Three qubits on a chain with YY coupling, and one mode with bond coupling

With Pauli matrices X, Y, Z and an untruncated oscillator a, in units of a's quantum,
H = 0.5(Z₁ + Z₂ + Z₃) − 0.25(Y₁Y₂ + Y₂Y₃) + a†a + (Y₁Y₂ − Y₂Y₃)(a + a†).
Bound the ground energy E from below, by sums of squares and by constraints on the ground state's moments.

Bounds are rounded outwards (lower ones down, upper ones up). Gaps and percentages come from the printed numbers, unless stated otherwise.

H is real and commutes with Z₁Z₂Z₃ and the relabelling (3 → 1, 1 → 3, a → −a). A Ritz state with up to 20 quanta gives E ≤ −4.09469, which is S ≈ 2.53 below the uncoupled level at −1.562. Dropping the square A†A with A = Y₁Y₂ − Y₂Y₃ + a leaves −2 + 0.5(Z₁ + Z₂ + Z₃) − 0.25(Y₁Y₂ + Y₂Y₃) + 2Y₁Y₃, so E ≥ −4.7387, a gap of 0.25 S.

Any other squares A†A may be dropped too, if what remains acts on the qubits alone. Letting A combine a, a† and qubit operators of the same symmetry gives −4.2256, closing 80% of that gap. Further terms in A, the best pair first, with the runners-up in brackets:
Z₂a and Z₂a†: −4.1418, 93% closed (in their place, the pair with Y₁Z₂Y₃a would reach about −4.1436 and that with Z₁Z₃a −4.1945).
Y₁Y₃a and Y₁Y₃a†: −4.1271, 95% closed (in their place, the pair with Y₁Z₂Y₃a would reach about −4.1271 and that with X₁X₃a −4.1414).

Pruned and rounded, such a certificate is H = R + Σ Qᵢⱼvᵢ†vⱼ, with Q positive semidefinite and given by its lower triangle:
v = (X₁X₂ − X₂X₃, i(Y₁X₂ − X₂Y₃), Y₁Y₂ − Y₂Y₃, i(Y₁X₂Z₃ − Z₁X₂Y₃), a, a†, Z₂a, Z₂a†),
Q = [0.15; −0.14, 0.997; 0.003, 0.066, 0.02; −0.131, 0.025, −0.009, 0.128; 0.008, −0.046, 0.025, 0.001, 0.061; −0.008, 0.046, −0.01, 0.001, −0.028, 0.015; 0.056, −0.913, −0.08, 0.046, 0.015, −0.029, 0.89; 0.056, −0.072, 0.012, −0.046, 0.029, −0.015, 0.028, 0.034].
Expanding reproduces H's terms with oscillators, here up to adjoints and relabelling:
Y₁Y₂a: 0.913 + 0.072 + 0.025 − 0.01 = 1
a†a: 0.061 + 0.015 + 0.89 + 0.034 = 1
X₁X₂a: 0.008 − 0.008 = 0
iX₁Y₂a: −0.056 + 0.056 = 0
iY₁X₂a: 0.046 + 0.046 − 0.08 − 0.012 = 0
iY₁X₂Z₃a: −0.001 + 0.001 = 0
Y₁Y₂Z₃a: −0.046 + 0.046 = 0
a²: −0.028 + 0.028 = 0
Z₂a²: 0.029 − 0.029 = 0
Z₂a†a: 2·0.015 − 2·0.015 = 0
What remains is R = −2.639 + 0.17(Z₁ + Z₃) + 0.266Z₂ − 0.25(Y₁Y₂ + Y₂Y₃) + 0.024(Z₁Z₂ + Z₂Z₃) + 0.556X₁X₃ + 1.51Y₁Y₃ − 0.524Z₁Z₃ + 0.264Y₁Z₂Y₃, whose lowest eigenvalue gives E ≥ −4.183. This short version closes 86% of the first gap.

Allowing every A that is linear in the oscillator is the same as minimizing ⟨H⟩ over moments of degree 2 with all ⟨A†A⟩ ≥ 0, and gives −4.1271. An eigenstate also has ⟨[H, O]⟩ = 0, which that optimum violates. Of the most violated cases, these four gain most, with shares from unrounded bounds:
[H, X₁X₂a] = Z₁Z₂ + iX₁Z₂Y₃ − X₁X₂a + i(X₁Y₂a + Y₁X₂a) + 0.5iX₁Z₂Y₃a + 2i(X₁Z₂Y₃a² + X₁Z₂Y₃a†a) has the mean −0.26. Imposed alone, it closes 48% of what is left.
[H, Y₁Y₂Z₃a] = −Z₃ − iY₁X₃ − 0.5iY₁X₃a − i(X₁Y₂Z₃a + Y₁X₂Z₃a) − Y₁Y₂Z₃a − 2i(Y₁X₃a² + Y₁X₃a†a) has the mean −0.26. Imposed alone, it closes 48% of what is left.
[H, Y₁Y₂a] = −1 + Y₁Y₃ − i(X₁Y₂a + Y₁X₂a) − Y₁Y₂a has the mean 0.092. Imposed alone, it closes 29% of what is left.
[H, X₁X₂Z₃a] = X₁Z₂X₃ + Z₁Z₂Z₃ − X₁X₂Z₃a + i(X₁Y₂Z₃a + Y₁X₂Z₃a) has the mean 0.092. Imposed alone, it closes 29% of what is left.
A ground state has ⟨O†[H, O]⟩ ≥ 0 as well, since O cannot lower its energy. One case limits the fourth moment:
O = a²: ⟨2(Y₁Y₂a†²a − Y₂Y₃a†²a) + 2a†²a²⟩ ≤ 0.

In the table O runs over the products whose commutator fits the degree, and ⟨Oᵢ†[H, Oⱼ]⟩ is a positive matrix. A row keeps the bound from a subset of its constraints if that came out higher.
constraints | moments | lower bound | gap/S | time
degree 2: squares | 59 | −4.1271 | 0.013 | 20 ms
and [H, O] | 59 | −4.0973 | 0.0010 | 30 ms
and O†[H, O] | 59 | −4.0973* | 0.0010 | 0.2 s
degree 4: squares alone | 137 | −4.1271 | 0.013 | 0.2 s
and O†[H, O] for O = a² | 137 | −4.1011 | 0.0025 | 0.1 s
and [H, O] | 137 | −4.09536 | 2.6e-4 | 0.1 s
and O†[H, O] | 137 | −4.09536* | 2.6e-4 | 3 s
*Proved, but the solver was too inaccurate to tell whether these constraints give more.
Squares of degree 4 alone gain nothing, as their quartic terms cannot cancel. The solver's residuals are bounded with the ground state's ‖aᵏψ‖ ≤ 2ᵏ, which follows from taking those powers for O. Maximizing ⟨H⟩ under the last row's constraints gives E ≤ −4.084 with no trial state.

With ⟨H⟩ held below the Ritz bound, the sixth row encloses these moments of the equal mixture of ground states:
moment | first row's optimum (uncertified) | proved
⟨Z₁⟩ | −0.161 | [−0.160, −0.155]
⟨Z₂⟩ | −0.145 | [−0.096, −0.090]
⟨Y₁Y₂⟩ | 0.001 | [0.0017, 0.0022]
⟨Y₁Y₂a⟩ | −1.927 | [−1.95, −1.92]
⟨a²⟩ | 3.853 | [3.85, 3.89]
⟨a†a⟩ | 3.813 | [3.82, 3.88]